Rabi model with a Kerr term: lowest level of a sector

A doublet (σz = ±1, σ₊ = σ₋† = |↑⟩⟨↓|) couples to an untruncated oscillator a. In units of a's quantum,
H = a†a + σz + 0.5a†²a² + 0.2(a + a†)(σ₊ + σ₋).
Enclose the lowest energy E among the states that H connects to |0,↓⟩ (no quanta).

Bounds and percentage ranges are rounded outwards (lower ends down, upper ends up). Gaps, misses and percentage errors come from the printed numbers.

aσ₊ annihilates |0,↓⟩, and a†σ₊ and a†σ₋ alternately generate |0,↓⟩, |1,↑⟩, |2,↓⟩, |3,↑⟩, |4,↓⟩, …. In this chain d(n) = ⟨n|H|n⟩ and β(n) = ⟨n−1|H|n⟩², counting sites from 0.
|2j,↓⟩: d(2j) = 2j − 1 + 0.5(2j)(2j−1) = 2j² + j − 1, β(2j) = 0.04(2j).
|2j+1,↑⟩: d(2j+1) = (2j+1) + 1 + 0.5(2j+1)(2j) = 2j² + 3j + 2, β(2j+1) = 0.04(2j+1).
Thus d = −1, 2, 2, 7, 9, 16, 20, 29, … and β = 0, 0.04, 0.08, 0.12, 0.16, 0.2, 0.24, 0.28, ….

For any weight q > 0, a link can lower the energy by at most qψ(n)² + (β/q)ψ(n−1)², by a completed square. So H ≥ diag R, with R(n) = d(n) − q(n) − β(n+1)/q(n+1) and q(0) = 0. The weights q(2j) = 2j and q(2j+1) = 2.5(2j+1) give
R(2j) = 2j² + j − 1 − 2j − 0.016 = 2j² − j − 1.016,
R(2j+1) = 2j² + 3j + 2 − 2.5(2j+1) − 0.04 = 2j² − 2j − 0.54.
So R = −1.016, −0.54, −0.016, −0.54, 4.984, … and E ≥ R(0) = −1.016.

Now keep sites 0 to 3 exact. For the tail, q(2j) = 1.25(2j) and q(2j+1) = 2.5(2j+1) give
R(2j) = 2j² + j − 1 − 1.25(2j) − 0.016 = 2j² − 1.5j − 1.016,
R(2j+1) = 2j² + 3j + 2 − 2.5(2j+1) − 0.032 = 2j² − 2j − 0.532.
Beyond site 3, R(n) ≥ R(5) = 3.468 ≥ x = −1.0135, so there the pivots of H − x, eliminated inwards by p(n) = d(n) − x − β(n+1)/p(n+1), are at least q(n). From q(4) = 5, rounding down:
p(3): 8.0135 − 0.16/5 → 7.9815
p(2): 3.0135 − 0.12/7.9815 → 2.9984
p(1): 3.0135 − 0.08/2.9984 → 2.9868
p(0): 0.0135 − 0.04/2.9868 → 0.0001
All are positive, so E ≥ −1.0135. The state ψ = (100, −7, 1) has Σψ² = 10050 and Σdψ² = −10000 + 98 + 2 = −9900, and the links subtract 2(700√0.04 + 7√0.08) ≥ 283.9, so ⟨H⟩ ≤ (−9900 − 283.9)/10050 ≤ −1.0133.

The coupling lowers the level by S = d(0) − E ≈ 0.0134. Each row is a separate certificate, whose pivots keep more digits than the worked ones.
last site kept | lower (pivots) | upper (chain cut there) | gap/S | time
1 | −1.01342 | −1.01327 | 0.011 | 4 ms
2 | −1.01339270 | −1.01339206 | 4.8e-5 | 4 ms
3 | −1.0133926567 | −1.0133926542 | 1.9e-7 | 4 ms

The bound −1.016 misses by 19% of S, of which 83% is ⟨R⟩ − R(0) and 17% the dropped squares. Uncertified, ⟨a†a⟩ ≈ 0.00454 and ⟨σz⟩ ≈ −0.991.

Second-order perturbation theory about site 0 gives −1 − 0.04/3 ≈ −1.0133333333, which is too high by 0.44% of S. Fourth order adds (0.04/3²)(0.04/3 − 0.08/3) ≈ −0.0000592593, and the sum, −1.0133925926, is too high by 4.5e-4% to 4.8e-4% of S. Without the odd links (rotating-wave approximation) the lowest level is the unpaired |0,↓⟩, at −1, which is too high by 100% of S.

With the couplings scaled by λ, new round weights, and the miss and S taken from each row's upper bound:
λ | bound from the least R | E | its miss/S
0.25 | −1.001000 | [−1.000834, −1.000833] | 20%
0.5 | −1.004000 | [−1.003338, −1.003337] | 20%
1.5 | −1.03600 | [−1.03031, −1.03030] | 19%
2 | −1.06400 | [−1.05429, −1.05428] | 18%
3 | −1.1440 | [−1.1249, −1.1248] | 15%